Closed-walk bounds for the Γ-matrix Kitaev model on the pendant-spin honeycomb lattice, K = (3, 1)

Spins 3/2, each with five anticommuting Hermitian matrices Γ that square to 1, sit on the infinite honeycomb lattice with one extra site hanging from every site. Its 2D cell has four sites (A1, A2, B1, B2), and A2(−1,0) is A2 shifted by (−1,0) cells. Each cell's five bonds form two symmetry classes:
class 1, K₁ = 3: A1–A2, A1–A2(−1,0), A1–A2(0,−1) (making a connected net)
class 2, K₂ = 1: A1–B2, A2–B1 (to the pendant sites, making dimers)
A site uses a different Γ for each of its bonds in H = Σ K ΓᵢΓⱼ. Bound the ground-state energy per site, e, without assuming a flux sector.

Bounds are rounded outwards (lower ones down, upper ones up). Gaps come from the printed bounds.

Kitaev's mapping turns H into free Majorana fermions with conserved bond signs uᵢⱼ = −uⱼᵢ = ±1. For the best signs, e = −⟨|ε|⟩/2, averaged over the eigenvalues ε of Mᵢⱼ = iKuᵢⱼ. Row sums show |ε| ≤ 10. The moments μₙ = ⟨εⁿ⟩ count closed walks, and odd loops cancel against their reverses. Let w₁, w₂ be the mean product of iu around these loops, from −1 (π flux) to 1:
w₁: A1–A2–A1(1,0)–A2(1,−1)–A1(1,−1)–A2(0,−1), one hexagon a cell
w₂: A1–A2–A1(0,1)–A2(0,1)–A1(1,1)–A2(1,0)–A1(1,0)–A2(1,−1)–A1(1,−1)–A2(0,−1), three decagons a cell
With ΣK² = 28 at A1 and 1 at B1,
  μ₂ = 29/2
  μ₄ = 1325/2
  μ₆ = 35479 + 2187w₁
  μ₈ = 4094741/2 + 332424w₁
  μ₁₀ = 247118069/2 + 35112285w₁ + 885735w₂

Cauchy–Schwarz gives e ≥ −√μ₂/2 ≥ −1.9040. An even polynomial that touches t = |ε| from above at 2 and 8 uses more:
  29696 + 9168t² − 152t⁴ + t⁶ − 32000t = (t − 2)²(t − 8)²(116 + 20t + t²) ≥ 0.
Averaging gives 32000⟨|ε|⟩ ≤ 97411 + 2187w₁, which is at most 99598, at w₁ = 1. So e ≥ −49799/32000 > −1.5563.

For a trial sector, take u = 1 along each bond as listed, but −1 on A1–A2, repeated in every cell. Then w₁ = 1 and w₂ = 1, and this sector has μ₄ = 1325/2 and μ₆ = 37666. Hölder's inequality gives e ≤ −√(μ₂³/μ₄)/2 ≤ −1.0725, and polynomials under |ε| of degree 8, 12, 16, 20 and 60 give −1.1996, −1.2342, −1.2464, −1.2524 and −1.2860. An uncertified band sum is −1.3041.

Any even polynomial above |ε| on [0, 10] bounds e from below once every loop is given its worst flux. A linear program picks one of each degree, and Sturm's theorem checks it. The last two columns describe the uncertified optimum, and like the gap they use the loop relations.
degree | loop types | e ≥ | with loop relations | relative gap to −1.2860 | touches at t | w₁, w₂
2 | 0 | −1.9040 | −1.9040 | 48% | 3.8 | –
4 | 0 | −1.7204 | −1.7204 | 34% | 3.0, 10.0 | –
6 | 1 | −1.5516 | −1.5516 | 21% | 2.0, 7.6 | 1
8 | 1 | −1.5096 | −1.5096 | 17% | 1.7, 7.0, 10.0 | 1
10 | 2 | −1.4451 | −1.4451 | 12% | 1.3, 5.6, 8.4 | 1, 1
12 | 3 | −1.4285 | −1.4246 | 11% | 1.1, 5.2, 8.2, 10.0 | 1, 1
14 | 7 | −1.3969 | −1.3876 | 7.9% | 0.8, 4.4, 7.1, 8.7 | 1, 1
16 | 10 | −1.3918 | −1.3755 | 7.0% | 0.7, 4.2, 6.8, 8.6, 10.0 | 1, 1
18 | 25 | −1.3810 | −1.3555 | 5.4% | 0.7, 3.9, 6.2, 7.7, 8.8 | 0.65, 0.65
20 | 44 | −1.3765 | −1.3498 | 5.0% | 0.6, 3.7, 5.8, 7.5, 8.6, 10.0 | 0.6, 0.48
Two loops of type 1 merge into one of type 2, whose sign is their product. That relation requires 2w₁ − w₂ ≤ 1. Without the relations, the optimum at degree 20 has w₁ = 1 and w₂ = 0.64, which makes the left side 1.36.

The best lower bound is the table's entry for degree 20 with loop relations, from a separate polynomial that isn't printed. So −1.3498 ≤ e ≤ −1.2860. The 0.0638 between the bounds is too wide for this energy argument to fix the sign of w₁ or w₂.